Bounds on the charge gap of a C₁₂H₁₂ non-Kekulé diradical with one pentagon in the Hubbard model

The molecule is C₁₂H₁₂, with the SMILES [CH2]C1=CC(=CC(=C)C=C)C=C1[CH2]. Its 12 carbons, numbered in that order, have one π orbital each, and the 12 bonds are 1–2–…–7, 8–9, 10–11–12, 2–11, 4–10 and 6–8. The Hamiltonian is H = −t Σ hᵢⱼ + U Σ nᵢ↑nᵢ↓, where hᵢⱼ = Σσ (c†ᵢσ cⱼσ + h.c.) hops along a bond. Here t = 1 and U = 6, so energies are in units of t.

E(N) is the lowest energy of this finite lattice model with N π electrons and any spin. We bound Δ = E(13) + E(11) − 2E(12), the model's ionization energy less its electron affinity.

Bounds are rounded outwards (lower ones down, upper ones up). Differences and percentages come from the printed numbers.

The Hückel levels are −2.317, −1.883, −1.237, −1, −0.690, 0 (twice), 0.574, 0.816, 1.646, 2 and 2.092, so 12 free electrons leave an open shell, with two in the two orbitals at 0.

energy | N = 11 | N = 12 | N = 13 | second difference
free electrons | −14.254 | −14.254 | −14.254 | 0.000
least interaction energy | 0 | 0 | 6 | 6
best determinant found (upper bounds) | −4.778 | −3.590 | 1.159 | 3.561
Lanczos vector (upper bounds) | −6.328 | −4.812 | −0.425 | 2.871

The Lanczos vectors have spins 1/2, 1 and 1/2. To prove Δ > 0, lower bounds on E(11) and E(13) must add up to more than 2×(−4.812) = −9.624. For each N we minimize ⟨H⟩ over moments for which ⟨A†B⟩ is a positive semidefinite matrix and ⟨A†(Σnᵢ − N)⟩ = 0, averaging over the symmetry (1↔12, 2↔11, 3↔10), and verify the dual solution in interval arithmetic. For N = 11 and 13 every multiplet has a member with total Sᶻ = ½, so that is fixed too. Rung 0 draws A and B from 1, cᵢσ, nᵢ, nᵢ↑nᵢ↓, cᵢ↑cᵢ↓ and the spins Sᵢ, and each later rung adds a family, all together with adjoints, spin-rotated images and i ↔ j.

rung | added | most moments | seconds | E(11) ≥ | E(12) ≥ | E(13) ≥ | Δ ≥ | Δ ≤
0 | – | 564 | 1.4 | −14.253 | −14.240 | −8.255 | −12.884 | 21.727
1 | nᵢ↓cᵢ↑ on the 12 atoms | 810 | 1.8 | −8.027 | −6.180 | −2.077 | −0.480 | 5.607
2 | Sᶻᵢcⱼ↑ + S⁻ᵢcⱼ↓ on the 12 bonds | 1691 | 10 | −7.201 | −5.386 | −1.247 | 1.176 | 4.019
3 | Sᶻᵢcₖ↑ + S⁻ᵢcₖ↓ on the 16 pairs i, k two bonds apart | 3685 | 61 | −6.950 | −5.071 | −0.987 | 1.687 | 3.389
4 | Sᵢ×Sⱼ on the 12 bonds | 3803 | 67 | −6.950 | −5.069 | −0.987 | 1.687 | 3.385

Rung 2 is the first to prove Δ > 0. By the last, 12 electrons are favoured over both 11 and 13 for every chemical potential between −4.812 + 6.950 = 2.138 and −0.987 + 4.812 = 3.825. Rung 3 shows that the determinants' 3.561 is too high. The last brackets on the three energies are 0.622, 0.257 and 0.562 wide, which makes that on Δ 1.698 wide, or 59% of the trial states' |Δ|.

Rung 2 gives these bounds when it is told less about the sector.

rung 2 with | E(11) ≥ | E(12) ≥ | E(13) ≥ | Δ ≥ | Δ ≤
no condition on Sᶻ | −7.249 | −5.386 | −1.286 | 1.089 | 4.019
only ⟨Σnᵢ⟩ = N | −7.249 | −5.386 | −1.286 | 1.089 | 4.019

These are some of the last rung's uncertified moments, with the symmetry-averaged trial states' in brackets.

moment | N = 11 | N = 12 | N = 13
⟨n₁⟩ | 0.942 (0.926) | 1.000 (0.999) | 1.052 (1.045)
⟨n₂⟩ | 0.896 (0.884) | 1.000 (1.000) | 1.112 (1.128)
⟨n₃⟩ | 0.902 (0.850) | 1.000 (1.001) | 1.108 (1.165)
⟨n₄⟩ | 0.876 (0.839) | 1.000 (1.000) | 1.139 (1.183)
⟨n₅⟩ | 0.894 (0.928) | 1.000 (1.000) | 1.097 (1.066)
⟨n₆⟩ | 0.895 (0.954) | 1.000 (1.000) | 1.093 (1.041)
⟨n₇⟩ | 0.946 (0.980) | 1.000 (1.000) | 1.048 (1.017)
Σ⟨nᵢ↑nᵢ↓⟩ | 0.500 (0.550) | 0.683 (0.664) | 1.508 (1.553)

For other values of U rung 2 gives:

U | E(11) | E(12) | E(13) | Δ ≥ | trial Δ | Δ ≤
1 | [−12.145, −11.991] | [−11.809, −11.651] | [−11.173, −11.008] | −0.016 | 0.303 | 0.619
2 | [−10.559, −10.198] | [−9.845, −9.522] | [−8.607, −8.248] | −0.122 | 0.598 | 1.244
4 | [−8.454, −7.760] | [−7.096, −6.551] | [−4.513, −3.852] | 0.135 | 1.490 | 2.580
8 | [−6.394, −5.445] | [−4.278, −3.753] | [1.573, 2.466] | 2.685 | 4.527 | 5.577
16 | [−4.916, −3.928] | [−2.269, −1.955] | [11.078, 12.013] | 10.072 | 11.995 | 12.623